Effective mass along ∇x from the ground state's density, in a triclinic lattice with space group P1

In the infinite continuum, H = −∇² + (∇²√ρ)/√ρ has ground state √ρ, where

ρ = 1 + 0.1 C₁ − 0.2 C₂ + 0.1 C₃ + 0.2 C₄
C₁ = cos x
C₂ = cos y
C₃ = cos z
C₄ = sin(x − y)

The coordinates are the phases of the reciprocal basis vectors, in which ∇² = ∂x² + 0.5∂x∂y + 0.25∂x∂z + 1.25∂y² + 0.75∂y∂z + 1.5∂z². For small k along ∇x the lowest band is φ|k|². Bound φ = m/m*, which is also a mean-field condensate's superfluid fraction at this density.

Bounds and percentage ranges are rounded outwards (lower limits down, upper ones up). Percentages come from the printed numbers.

For periodic u, the state √ρ exp(iκ(x + u)) has energy κ²J, where J = ⟨ρ|∇(x + u)|²⟩ is a mean over the cell. The best u is exact to order κ², so φ = min J. Subdividing the cell proves 0.45 ≤ ρ ≤ 1.55, so φ ≥ 0.45. By Cauchy–Schwarz, any conserved current also gives a lower bound. A uniform one gives φ ≥ 1/⟨1/ρ⟩ ≥ 0.94. At fixed x, ρ averages to 1 + 0.1 cos x, so the best u(x) gives the harmonic mean of that, φ ≤ 0.995.

Any u has a residual r = ∇·ρ∇(x + u), and correcting it would lower J by exactly ⟨r (−∇·ρ∇)⁻¹ r⟩. Replacing ρ there by its extremes puts the minimum between J − R/0.45 and J − R/1.55, where R = ⟨r (−∇²)⁻¹ r⟩. These 20 waves are needed, with −∇²f = tf:

wave | t | mean square
f₁ = sin x | 1 | 1/2
f₂ = sin y | 1.25 | 1/2
f₃ = sin z | 1.5 | 1/2
f₄ = cos(x − y) | 1.75 | 1/2
f₅ = cos x | 1 | 1/2
f₆ = cos y | 1.25 | 1/2
f₇ = sin(x − y) | 1.75 | 1/2
f₈ = sin(y − z) | 2 | 1/2
f₉ = sin(x − z) | 2.25 | 1/2
f₁₀ = sin(x + y) | 2.75 | 1/2
f₁₁ = sin(x + z) | 2.75 | 1/2
f₁₂ = cos(x − y + z) | 2.75 | 1/2
f₁₃ = sin(y + z) | 3.5 | 1/2
f₁₄ = cos(x − y − z) | 3.75 | 1/2
f₁₅ = sin 2x | 4 | 1/2
f₁₆ = cos(2x − y) | 4.25 | 1/2
f₁₇ = cos(x − 2y) | 5 | 1/2
f₁₈ = sin 2y | 5 | 1/2
f₁₉ = sin 2z | 6 | 1/2
f₂₀ = sin(2x − 2y) | 7 | 1/2

∇x·∇C₁ = −f₁, ∇x·∇C₂ = −0.25 f₂, ∇x·∇C₃ = −0.125 f₃ and ∇x·∇C₄ = 0.75 f₄. So u = 0 has r = −0.1 f₁ + 0.05 f₂ − 0.0125 f₃ + 0.15 f₄ and R = 0.1²×(1/2)/1 + 0.05²×(1/2)/1.25 + 0.0125²×(1/2)/1.5 + 0.15²×(1/2)/1.75 ≈ 0.0124807, giving 0.972 ≤ φ ≤ 0.992. Next vary u in f₁, f₂, f₃ and f₄.

−∇·(C₁∇f₁) = f₁₅
−∇·(C₂∇f₁) = (3/8) f₇ + (5/8) f₁₀
−∇·(C₃∇f₁) = (7/16) f₉ + (9/16) f₁₁
−∇·(C₄∇f₁) = (1/8) f₆ − (7/8) f₁₆
−∇·(C₁∇f₂) = −(1/2) f₇ + (3/4) f₁₀
−∇·(C₂∇f₂) = (5/4) f₁₈
−∇·(C₃∇f₂) = (7/16) f₈ + (13/16) f₁₃
−∇·(C₄∇f₂) = −(1/8) f₅ + (9/8) f₁₇
−∇·(C₁∇f₃) = −(11/16) f₉ + (13/16) f₁₁
−∇·(C₂∇f₃) = −(9/16) f₈ + (15/16) f₁₃
−∇·(C₃∇f₃) = (3/2) f₁₉
−∇·(C₄∇f₃) = −(5/8) f₁₂ + (7/8) f₁₄
−∇·(C₁∇f₄) = (1/2) f₆ + (5/4) f₁₆
−∇·(C₂∇f₄) = (3/8) f₅ + (11/8) f₁₇
−∇·(C₃∇f₄) = (3/4) f₁₂ + f₁₄
−∇·(C₄∇f₄) = (7/4) f₂₀

With coefficients c₁, c₂, c₃ and c₄, J = 1 + 0.1 c₁ − 0.05 c₂ + 0.0125 c₃ − 0.15 c₄ + 0.5 c₁² + 0.625 c₂² + 0.75 c₃² + 0.875 c₄². Near its minimum, u = −0.1 f₁ + 0.04 f₂ − 0.01 f₃ + 0.09 f₄ has J ≈ 0.987538 and
r = 0.0025 f₃ − 0.0075 f₄ + 0.00775 f₅ − 0.002 f₆ − 0.0055 f₇ − 0.000625 f₈ + 0.0036875 f₉ − 0.0155 f₁₀ + 0.0064375 f₁₁ − 0.008 f₁₂ − 0.005125 f₁₃ − 0.00725 f₁₄ + 0.01 f₁₅ − 0.02875 f₁₆ + 0.01575 f₁₇ + 0.01 f₁₈ + 0.0015 f₁₉ − 0.0315 f₂₀.
Then R ≈ 0.000351 (its largest parts being 28% from f₁₆, 20% from f₂₀ and 12% from f₁₀), so 0.98675 ≤ φ ≤ 0.98732. The best u has the symmetry of ∇x·∇ρ, and all such waves up to a cutoff give:

symmetrized waves in u | J ≤ | φ ≥ | φ ≤ | width/(1 − φ) | time
8 with t ≤ 1.75 | 0.98749 | 0.98686 | 0.98731 | 3.5% | 1 ms
20 with t ≤ 3.25 | 0.98742 | 0.98693 | 0.98728 | 2.7% | 1 ms
50 with t ≤ 6 | 0.98726 | 0.98709 | 0.98722 | 1.0% | 2 ms
112 with t ≤ 10.5 | 0.9871850 | 0.9871742 | 0.9871819 | 0.060% | 3 ms
248 with t ≤ 18 | 0.98717973 | 0.98717938 | 0.98717963 | 0.0020% | 6 ms

So 1.01298686 ≤ m*/m ≤ 1.01298713. The table's percentages take 1 − φ as 0.01282037. Second order in ρ − 1 gives 1 − 0.0124807, which is provably too high, by 2.6% to 2.7% of 1 − φ. Along ∇y, φ lies in [0.9692, 0.9693], so that direction is heavier. Along ∇z, φ lies in [0.9927, 0.9928], so that direction is lighter.

Changing the modulation gives:

ρ | second order | certified φ
1 + 0.05 C₁ − 0.1 C₂ + 0.05 C₃ + 0.1 C₄ | 0.9969 | [0.9968, 0.9969]
1 − 0.2 C₂ + 0.1 C₃ + 0.2 C₄ | 0.9925 | [0.9923, 0.9924]
1 + 0.1 C₁ + 0.1 C₃ + 0.2 C₄ | 0.9885 | [0.9883, 0.9884]
1 + 0.1 C₁ − 0.2 C₂ + 0.2 C₄ | 0.9876 | [0.9872, 0.9873]
1 + 0.1 C₁ − 0.2 C₂ + 0.1 C₃ | 0.9939 | [0.9938, 0.9939]